Lower bounds from smaller clusters, for charges (+3, +3, −4, −2) of masses (10, 10, 2, 1)

Four point charges move in continuous three-dimensional space, with H = Σ pᵢ²/2mᵢ + Σᵢ<ⱼ qᵢqⱼ/rᵢⱼ and ħ = 1. Particles 1 to 4 have charges +3, +3, −4, −2 and masses 10, 10, 2, 1. E is the bottom of the spectrum, at zero total momentum, with identical particles symmetric in space. Labels such as 13 name groups of particles. Bound E by splitting H.

Bounds are rounded outwards (lower ones down, upper ones up). Gaps, and percentages of them, come from the printed numbers.

If H is split into pieces, E is at least the sum of their ground energies. An attraction −g/r with kinetic energy νk²/2, where the momentum k is conjugate to the separation, has the ground energy −g²/(2ν). An isolated pair has ν = 1/mᵢ + 1/mⱼ:
attracting pairs | g | ν | energy alone
13, 23 | 12 | 0.6 | −120
14, 24 | 6 | 1.1 | −16.36

Drop the repulsions (12, 34) and divide each particle's kinetic energy equally among its attractions. Rounded down, the pairs get ν₁₃ = ν₂₃ = 0.3; ν₁₄ = ν₂₄ = 0.55, so E ≥ −½[2 × 144/0.3 + 2 × 36/0.55] ≥ −545.46. Better, particle 1 gives all to 13; 2 gives all to 23; 3 gives 0.5 to 13 and 0.5 to 23; 4 gives 0.5 to 14 and 0.5 to 24. Then ν₁₃ = ν₂₃ = 0.35; ν₁₄ = ν₂₄ = 0.5, and E ≥ −½[2 × 144/0.35 + 2 × 36/0.5] ≥ −483.43.

At zero total momentum p₁ can be eliminated, and any combination Σcₙpₙ with cⱼ − cᵢ = 1 (and c₁ = 0) is conjugate to the separation of i and j. A semidefinite program picks
k₁₃ = 0.457p₂ + p₃ + 0.285p₄, ν₁₃ = 0.461
k₁₄ = 0.076p₂ + 0.047p₃ + p₄, ν₁₄ = 0.565
k₂₃ = −0.457p₂ + 0.543p₃ − 0.173p₄, ν₂₃ = 0.461
k₂₄ = −0.076p₂ − 0.029p₃ + 0.924p₄, ν₂₄ = 0.565
To three decimals, Σνk² is 0.199p₂² + 0.599p₃² + 1.099p₄² + 0.199p₂·p₃ + 0.2p₂·p₄ + 0.199p₃·p₄, and twice the kinetic energy is 0.2p₂² + 0.6p₃² + 1.1p₄² + 0.2p₂·p₃ + 0.2p₂·p₄ + 0.2p₃·p₄. Unrounded, the latter minus the former is positive semidefinite. So E ≥ −½[2 × 144/0.461 + 2 × 36/0.565] ≥ −376.09.

A triple can also keep part of a repulsion. Each takes a positive part of the kinetic form, which fixes its three ν (rounded here, with their shares of the isolated values; the rest of each is spent in triples that lack that pair). Its energy is at least inf (hφ)/φ for its Hamiltonian h and any φ > 0 (Barta). Here log φ is a polynomial of 255 terms in compactified distances, and Bernstein expansions verify the infimum. With optimized shares:
134 (and likewise 234): potential −2.4/r₁₃ − 6/r₁₄ + 4/r₃₄, with ν₁₃ = 0.1227 (20%), ν₁₄ = 0.6376 (58%), ν₃₄ = 0.4583 (31%). Its pair 14 alone would have −28.23, and the triple is above −28.401.
123: potential −9.6/r₁₃ − 9.6/r₂₃ + 9/r₁₂, with ν₁₃ = 0.4672 (78%), ν₂₃ = 0.4672 (78%), ν₁₂ = 0.0665 (33%). Its pair 13 alone would have −98.63, and the triple is above −115.551.
No attraction goes to 124. So E ≥ −2 × 28.401 − 115.551 ≥ −172.36.

From above, 200 correlated Gaussians give E ≤ −164.22, in ball arithmetic. Relative to that energy:
pieces | E ≥ | gap | seconds
pairs, equal shares | −545.46 | 232% | –
pairs, tuned shares | −483.43 | 194% | –
pairs, mixed momenta | −376.09 | 129% | 0.02
triples | −172.36 | 5.0% | 32
Thus −172.36 ≤ E ≤ −164.22, from the row for triples. Triples close 96% of the gap that pairs leave.

The rest is uncertified. The triples' own trial energies add up to −171.34, so up to about 13% of their gap comes from bounding them, and the rest from the splitting. With the repulsions dropped, the best triples would give about −362. In the Gaussian state the repulsion is 90.0 (12) and 30.3 (34), or 57% of the pairs' gap of 211.87. Each triple's mean in that state exceeds its bound. The last column is the loss, relative to |E|, of the best splitting without that triple and its copies.
triple | mean | excess, over all copies | loss without it
134 (×2) | −25.502 | 5.798 | 25%
123 | −113.224 | 2.327 | 85%

The relaxations' optimal ⟨1/r⟩, beside the Gaussian state's:
pairs | coupling | pairs' optimum | triples' optimum | Gaussians
12 | +9 | dropped | 9.0 | 10.0
13, 23 | −12 | 26.0 | 16 | 16.7
14, 24 | −6 | 10.6 | 5.4 | 4.06
34 | +8 | dropped | 3.6 | 3.79